Finite-size gap criteria for a qubit chain with a matrix-product ground state

On an infinite chain with the states |0⟩, |1⟩, Ω has amplitudes ⋯A(s₁)A(s₂)⋯, where
A(0) = [[1,−1], [0,−1]]
A(1) = [[1,−1], [−1,0]]
In H = Σhᵢ, each h projects 3 adjacent sites on the kernel of their density matrix in Ω. Bound the bulk gap Δ.

All bounds are rounded outwards (lower ones down, upper ones up). The percentage width comes from the printed bounds, as does the percentage after “at least”, which is rounded down.

The entries of A(s₁)A(s₂)A(s₃) give the 3-site states that occur in Ω:
(1,1): |000⟩ + |001⟩ + 2|010⟩ + 3|011⟩ + |100⟩ + |101⟩ + 2|110⟩ + 3|111⟩
(1,2): −|000⟩ − |001⟩ − |010⟩ − 2|011⟩ − |100⟩ − |101⟩ − |110⟩ − 2|111⟩
(2,1): −|001⟩ + |010⟩ + |011⟩ − |100⟩ − 2|101⟩ − |110⟩ − 2|111⟩
(2,2): −|000⟩ − |010⟩ − |011⟩ + |101⟩ + |111⟩
They span 4 of 8 dimensions. Products of length 2 span all 2×2 matrices and 3 sites have exactly 4 zero-energy states. So on any longer stretch those differ only by their end indices, and Ω is the infinite chain's only one. The range of h is the orthogonal complement, spanned by these orthogonal vectors (squared norms in brackets):
φ₁ = |001⟩ − |100⟩ (2)
φ₂ = |000⟩ − |001⟩ − |100⟩ + |101⟩ (4)
φ₃ = |000⟩ + 2|010⟩ − 2|011⟩ − |101⟩ − 2|110⟩ + 2|111⟩ (18)
φ₄ = 23|000⟩ − 9|001⟩ − 44|010⟩ + 8|011⟩ − 9|100⟩ − 41|101⟩ + 8|110⟩ + 28|111⟩ (5220)

H² is H plus anticommutators, and only those of overlapping terms can be negative. Projectors obey {h₁,h₂} ≥ −c(h₁ + h₂), where c² is the largest eigenvalue x < 1 of h₁h₂. Its distinct blocks with such an x above 0, with the inner products of the unnormalized vectors:
φ₁|0⟩, φ₁|1⟩, φ₂|0⟩, φ₂|1⟩, φ₃|0⟩, φ₃|1⟩, φ₄|0⟩, φ₄|1⟩ against |0⟩φ₁, |1⟩φ₁, |0⟩φ₂, |1⟩φ₂, |0⟩φ₃, |1⟩φ₃, |0⟩φ₄, |1⟩φ₄: [[0,0,0,−1,2,−1,−44,−23], [0,−1,0,1,−2,0,8,9], [0,0,1,−1,−1,1,67,−67], [1,−1,−1,1,2,−2,−17,17], [−2,2,−1,2,5,−6,−11,78], [1,0,1,−2,−6,8,−147,130], [44,−8,67,−17,−11,−147,1385,1749], [23,−9,−67,17,78,130,1749,209]]; (21025x − 4)(x − 1)⁴(21025x³ − 19724x² + 4656x − 64) = 0; x = 0.534
So c ≤ 0.731, and likewise 4/5 at distance 2: H² ≥ (1 − 2Σc)H has coefficient −2.062 and fails.

Finite-size criteria. Let εₘ be the least nonzero level of m consecutive terms. Here ε₈ ≥ 0.0591, so for weights wⱼ the translates of (Σwⱼhⱼ)² sum to at least ε₈(Σwⱼ)²H/8, by Cauchy–Schwarz. That sum counts the products of terms n apart with weight qₙ = Σwⱼwⱼ₊ₙ. Compared with q₂H², it lacks only products of commuting terms, which are ≥ 0, and h² = h and {h,h′} ≤ h² + h′² bound its excess.
Knabe's flat weights: w = (1, 1, 1, 1, 1, 1, 1, 1), q = (8, 7, 6, 5, 4, 3, 2, 1), so 6H² + 4H ≥ (8²/8)·0.0591H, which is empty unless ε₈ > 1/2.
Gosset and Mozgunov's j(m + 1 − j): w = (4, 7, 9, 10, 10, 9, 7, 4), q = (492, 462, 392, 301, 206, 121, 56, 16), so 392H² + 240H ≥ (60²/8)·0.0591H, which is empty unless ε₈ > 8/15.

The transfer map E(X) = ΣA(s)XA(s)ᵀ is [[2,−2,−2,2], [−1,−1,1,1], [−1,1,−1,1], [1,0,0,1]] on X₁₁,X₁₂,X₂₁,X₂₂. From (x + 2)(x³ − 3x² − 4x + 8) = 0 its top eigenvalue is λ = 3.489, with left eigenvector L = [[1,−0.5732], [−0.5732,0.3429]] and right R = [[1,−0.1715], [−0.1715,0.4017]]. The next in modulus is −2, so the correlation length is 1.80.

Upper bound. Superpose, with phases zˣ = e^(ikx), the states in which site x has B in place of A, where B(0) = 4e₂₁ − 4e₂₂, B(1) = −e₁₂ in matrix units eᵢⱼ. A term of H feels only the copies with B under it, and each φ contributes (from unrounded λ, L and R, here and below):
φ | N = ⟨φ|BAA + zABA + z²AAB⟩ | tr(N†LNR)/‖φ‖²
φ₁ | −4ze₁₁ + (1+4z−z²)e₁₂ + (4−8z−4z²)e₂₁ + (−4+4z+4z²)e₂₂ | 13.7734 − 12.6025 cos 2k
φ₂ | −e₁₁ + e₁₂ + 4ze₂₁ + (−4z+z²)e₂₂ | 2.86372 + 1.60688 cos k − 0.164269 cos 2k
φ₃ | (1+4z)e₁₁ + (−4z+z²)e₁₂ + (−4−6z−4z²)e₂₁ + (4+2z+7z²)e₂₂ | 5.97634 + 7.24817 cos k + 1.49180 cos 2k
φ₄ | (77+380z+144z²)e₁₁ + (−27−236z−166z²)e₁₂ + (−200−48z+88z²)e₂₁ + (56−44z−109z²)e₂₂ | 52.2359 + 58.1354 cos k + 9.34196 cos 2k
The sum 74.849 + 66.990 cos k − 1.9330 cos 2k, over λ³tr(LR) = 56.685, is the energy per site: 0.1045 at k = π. Less their component −0.546 along Ω, copies 0,1,2,3 sites apart overlap by 1.84, 0.0201, 0.0490, −0.000424, and the Fourier sum of all overlaps is the squared norm per site, 1.920. So Δ ≤ 0.0545. The single mode Σₓe^(ikx)(Oₓ − ⟨O⟩)Ω with O = |0⟩⟨1| and k = π gives 0.0861. Optimizing B on 1, 2, 3, 4, 5, 6 sites (4, 8, 16, 32, 64, 128 parameters, 0.08 s) gives Δ ≤ 0.0541, 0.0536, 0.0521, 0.0520, 0.0516, 0.0516 at k = π.

The lower bounds from each length follow, but no length makes a finite-size criterion positive. A semidefinite program also finds a γ for which H² − γH splits into positive m-term pieces and positive distant products, so Δ ≥ γ.
m | largest matrix | εₘ ≥ | unknowns in the program | γ | seconds
3 | 32 | 0.1334 | 78 | fails (≈ −0.28) | 0.03
4 | 64 | 0.0908 | 406 | fails (≈ −0.021) | 0.1
5 | 128 | 0.0646 | 1830 | 0.0275 | 2
6 | 256 | 0.0614 | 7750 | 0.0439 | 73
7 | 512 | 0.0573 | – | not run | 0.2
8 | 1024 | 0.0591 | – | not run | 1

So 0.0439 ≤ Δ ≤ 0.0516, a width of 15% of the upper bound. The level ε₈ exceeds Δ by at least 14%.

Multiplying A(0) by t and rebuilding h gives these brackets, from γ on 5 terms and B on 5 sites:
t | correlation length | Δ
1/3 | 1.12 | 0.0186 to 0.0211
1/2 | 1.23 | 0.0452 to 0.0523
1 | 1.80 | 0.0275 to 0.0516
2 | 4.11 | 0 to 0.0191
3 | 8.01 | 0 to 0.00644